Ground state of 14 particles with the Coulomb repulsion 1/r on a cone

14 identical classical particles lie on the cone z = 2ρ, ρ ≤ 1 (ρ is the distance from the z axis). Each of the 91 pairs adds v = 1/r, with r the straight-line distance. Enclose the lowest energy E₀ over all configurations.

Bounds, including the cost of any other n, are rounded outwards (lower ones down, upper ones up). Gaps come from the printed bounds.

The tangent in r² at r = 1.83 gives v ≥ 0.81967 − 0.081587r² (rounded outwards). All points lie in a ball of squared radius 1.5625, so Σ_pairs r² ≤ 306.25, and E₀ ≥ 49.6. A regular 14-gon at ρ = 1 has the distances 0.445, 0.868, 1.247, 1.564, 1.802, 1.95, 2. Unrounded, they give v = 2.25, 1.15, 0.802, 0.640, 0.555, 0.513, 0.500, so E₀ ≤ 86.3.

The best of 600 numerical descents (point group Cs), with its particles grouped by place on the meridian, and with distances and energies from the unrounded positions:
particles | ρ | z | azimuths φ (°) | nearest r | Σv within
1 | 0 | 0 | – | 0.508 | 0
1 | 0.227 | 0.454 | 239 | 0.508 | 0
1 | 0.446 | 0.891 | 59 | 0.802 | 0
2 | 0.574 | 1.148 | 170 308 | 0.877 | 0.93261
9 | 1 | 2 | 0 39 78 118 158 199 239 279 320 | 0.67 to 0.69 | 29.92907
Pairs between rows add 1.96924 (1 with 2), 1.00360 (1 with 3), 1.55783 (1 with 4), 4.02492 (1 with 5), 1.24657 (2 with 3), 2.27968 (2 with 4), 4.86552 (2 with 5), 2.26832 (3 with 4), 5.94321 (3 with 5), 13.43393 (4 with 5). The total, verified and rounded up, gives E₀ ≤ 69.4545.

Let K(x, x′) = Σ_m K_m(s, s′) cos m(φ − φ′), s being the place on the meridian. If each K_m is a positive semidefinite form in a few functions of s, then Σ_ij K, with i = j included, is a sum of squares. Subtracting it and sharing the one-body terms among the pairs gives E₀ ≥ 91 min [v − 2K(x, x′) + W(x) + W(x′)] with W = −K(x, x)/13. With functions adapted to the trial configuration above, a semidefinite program picks K at sampled positions, and the minimum is then bounded rigorously on small cells that cover all positions. Its dual, the relaxed optimum, is a pair distribution that no configuration need have. The table gives its (uncertified) particle count and mean z in zones cut midway between the rows above, omitting zones with under 0.01 and merging neighbours whose means nearly coincide. Gaps are relative to 14a|v′(a)| = 20.6, with a = 0.681 the median nearest distance.
functions for m = 0, 1, … | relaxed optimum | lower bound | gap | seconds
4 2 1 | 2.35 at ≈0, 0.36 at 0.72, 1.45 at 1.18, 9.84 at 2 | 62.64 | 33% | 4.0
5 3 2 1 | 1.44 at ≈0, 0.16 at 0.54, 1.82 at 0.79, 0.14 at 1.1, 10.44 at 1.99 | 66.46 | 15% | 4.9
7 5 3 2 2 1 1 | 1.13 at ≈0, 1.2 at 0.57, 1.08 at 0.98, 1.16 at 1.15, 9.43 at 2 | 69.115 | 1.6% | 5.0
9 7 6 5 4 3 2 1 1 1 | 1 at ≈0, 1.03 at 0.47, 0.75 at 0.9, 1.91 at 1.09, 9.31 at 2 | 69.3949 | 0.29% | 8.0
13 10 9 8 7 6 5 4 3 2 2 1 1 | 1 at ≈0, 1 at 0.46, 1.11 at 0.94, 1.59 at 1.1, 9.3 at 2 | 69.4025 | 0.25% | 16

A harmonic costs nothing on a thin ring where its own sum vanishes. On the trial's largest row, the unrounded angles give Σ_ij cos m(φ − φ′) = 0.004, 0.01, 0.003, 5×10⁻⁵, 7×10⁻⁵, 0.02, 0.06, 0.29, 80, 0.4, 0.22, 0.04 for m = 1 to 12. Of the best kernel's gap of 0.0520 (with shares from unrounded values), 32% is the trial's Σ_ij K, led by m = 0 (25%). Passing from sampled positions to whole cells loses 37%, and the rest is pairs above the minimum.

The number n of particles with z < 1.5625 is 5 in the trial and 4.7 in the best kernel's relaxed optimum. Once n is fixed, pairs with two, one or no particles there can have separate minima. For n = 5 a new kernel gives 10 × 0.798297 + 45 × 0.7644024 + 36 × 0.7518235 ≥ 69.4467. One more kernel is made for n = 0 to 4 together and one for n = 6 to 14 together (39 s in all), and each n takes the best bound from any kernel, the earlier ones included:
n | E, at least
0 to 2 | 70.5945
3 | 70.1708
4 | 69.5999
5 | 69.4467
6 | 70.1312
7 | 71.0774
8 to 14 | 72.0341
Every ground state thus has n = 5, and any other n costs at least 0.14 more. In all, 69.4467 ≤ E₀ ≤ 69.4545, a gap of 0.038% against the tangent's 96%.